The best shape of cluster for the pair-hopping model on the Tasaki square lattice at n = 1

Spin-½ electrons move on an infinite two-dimensional lattice with sites A, B and C in each cell. Each cell's bonds, with the far end's cell offset in brackets, are of two types:
  α (base): A–A(1,0), A–A(0,1), with t = 1, W = 2
  β (teeth): A–B, A–C, B–A(1,0), C–A(0,1), with t = 2, W = 8
Coordination numbers are 8 for A, and 2 for B and C.

  H = Σ_bonds [−t T_ij − W P_ij] + Σ_sites U d_i,

with T_ij = Σ_σ (c†_iσ c_jσ + h.c.), n_i = n_i↑ + n_i↓, d_i = n_i↑ n_i↓ and P_ij = c†_i↑ c†_i↓ c_j↓ c_j↑ + h.c. Here U = 2. There is n = 1 electron per site, and e is the ground-state energy per site.

Which of these clusters of four sites gives the highest lower bound on e? Sites are named by position, so B10 is site B of cell (1,0).
  (a) A00 A01 C01 A11
  (b) A00 B00 A01 A11
  (c) A00 B00 A01 B01
  (d) A01 C10 A11 C11
  (e) A00 B00 A01 A10
  (f) A00 B00 C00 A01

Bounds are rounded outwards (lower ones down, upper ones up). Gaps come from the printed numbers.

Averaging a ground state over the lattice's symmetries keeps its energy and gives equivalent terms equal means. The equivalent sites are B ~ C. So if a cluster operator h has the same total coefficient, for each type of term, as one cell of H − μ Σ n_i, then 3e − 3μ = ⟨h⟩, which is at least the lowest level λ of h over all sectors of particle number and Sᶻ. Each bound has its own best μ, and a cluster's means refer to a mixture of the lowest states of h with the right density. A cell has two α bonds and four β bonds, so with the sites numbered as listed, equal weights are:
cluster | bonds | shape | weight of a bond (α, β) | of a site (A, B)
(a) | α 12 24, β 23 | star | 1, 4 | 1/3, 2
(b) | α 13 34, β 12 | path | 1, 4 | 1/3, 2
(c) | α 13, β 12 34 | path | 2, 2 | 1/2, 1
(d) | α 13, β 23 34 | star | 2, 2 | 1/2, 1
(e) | α 13 14, β 12 24 | triangle, one dangling site | 1, 2 | 1/3, 2
(f) | α 14, β 12 13 34 | triangle, one dangling site | 2, 4/3 | 1/2, 1

Upper bounds come from trial states. Uncorrelated sites, filled at random so as to minimize just the on-site terms, have energy 0. A BCS state (on-site pair amplitudes up to 0.48) gives e ≤ −5.6045. Separate strips holding 5/6 of the bonds, in matrix-product states of bond dimension 50, give e ≤ −5.4014. A gap is the distance from a lower bound to −5.6045, relative to the energy 5.6045 gained over the uncorrelated sites.

Each bound is at its best μ. N lists the particle numbers in one optimal mixture, with uncertified probabilities.
cluster | equal weights | optimized weights | gap | N | seconds
(a) | −12.2384 | −12.1025 | 116% | 4 | 0.1
(b) | −13.1612 | −12.1275 | 116% | 2 (0.32), 3 (0.12), 4 (0.12), 5 (0.12), 6 (0.32) | 0.1
(c) | −12.1270 | −12.1270 | 116% | 4 | <0.1
(d) | −8.5325 | −8.4800 | 51% | 3 (0.057), 4 (0.887), 5 (0.056) | <0.1
(e) | −8.7973 | −8.5557 | 53% | 2 (0.02), 3 (0.07), 4 (0.91) | 0.1
(f) | −8.9331 | −8.3424 | 49% | 4 | 0.2

Cluster (f) is best after optimization, while with equal weights (d) is best. Reweighting helps (b) most, by 1.0337.

The weights of (b), at μ = 1, round to
  h = −2 T_13 − 8 T_12 − 4 P_13 − 32 P_12 + 1.62 d_1 + 0.38 d_3 + 4 d_2 − 0.81 n_1 − 0.19 n_3 − 2 n_2.
With 0, 1, 2, … electrons the lowest levels are about 0.00, −9.63, −39.382, −39.383, −39.383, −39.383, −39.382, −9.63, 0.00. The proved minimum gives e ≥ [−39.3835 + 1 × 3]/3 ≥ −12.1279. A separate certificate, not shown, has less rounded coefficients, and its own minimum over all particle numbers gives −12.1275.

The weights of (d), at μ = 1, round to
  h = −2 T_13 − 8(T_23 + T_34)/2 − 4 P_13 − 32(P_23 + P_34)/2 + 3.78 d_1 − 1.78 d_3 + 4(d_2 + d_4)/2 − 1.89 n_1 + 0.89 n_3 − 2(n_2 + n_4)/2.
The levels are about 0.00, −6.20, −26.89, −28.441, −28.440, −28.441, −26.89, −6.20, 0.00. The proved minimum gives e ≥ [−28.4410 + 1 × 3]/3 ≥ −8.4804. A separate certificate with less rounded coefficients gives −8.4800.

For (f), at μ = 0.92, h is the sum over rows of the coefficient times the average of the operators.
operators | equal share | mean at equal shares (uncertified) | optimized coefficient, rounded
T_ij on β bonds, total −8:
  T_12 | 1/3 | 1.13 | −1.95
  T_13 | 1/3 | 0.40 | −4
  T_34 | 1/3 | 1.14 | −2.05
d_i on A, total 2:
  d_1 | 1/2 | 0.43 | 2.63
  d_4 | 1/2 | 0.44 | −0.63
d_i on B and C, total 4:
  d_2 | 1/2 | 0.46 | 14.69
  d_3 | 1/2 | 0.42 | −10.69
P_ij on β bonds, total −32:
  P_12 | 1/3 | 0.76 | −14.85
  P_13 | 1/3 | 0.38 | −16
  P_34 | 1/3 | 0.76 | −1.15
n_i on A, total −0.92:
  n_1 | 1/2 | 1.00 | −1.27
  n_4 | 1/2 | 1.00 | 0.35
n_i on B and C, total −1.84:
  n_2 | 1/2 | 1.03 | −6.74
  n_3 | 1/2 | 0.97 | 4.9
The terms that leave no choice add −2 T_14 − 4 P_14.
The levels are about 0.00, −7.65, −25.34, −27.782, −27.787, −26.96, −24.52, −8.12, 0.48. The proved minimum gives e ≥ [−27.7870 + 0.92 × 3]/3 ≥ −8.3424. Equal weights let ⟨T_34⟩ exceed ⟨T_13⟩ by 0.74, and the optimum brings both to about 0.73.

The gap 2.7379 of (f) splits among the terms of H by the difference of their uncertified means:
term | coefficient per site | mean in the bound | in the best trial state | part of the gap
T_ij on α bonds | −2/3 | 0.2818 | 0.0999 | 0.121
T_ij on β bonds | −8/3 | 0.7252 | 0.4118 | 0.836
P_ij on β bonds | −32/3 | 0.6135 | 0.4531 | 1.711
Three smaller terms, not listed, make up 0.070.

Two shapes can share H, each adding its own λ. Pairing (f) with (a), (b), (c), (d) or (e) gains nothing at this precision.

Result: −8.3424 ≤ e ≤ −5.6045, a gap of 49%. The lower bound comes from cluster (f), as worked above.

With U and W tripled, the optimized bounds become (a) −30.1853, (b) −30.1951, (c) −30.1950, (d) −22.1623, (e) −22.1943 and (f) −22.0914, so the lead is unchanged.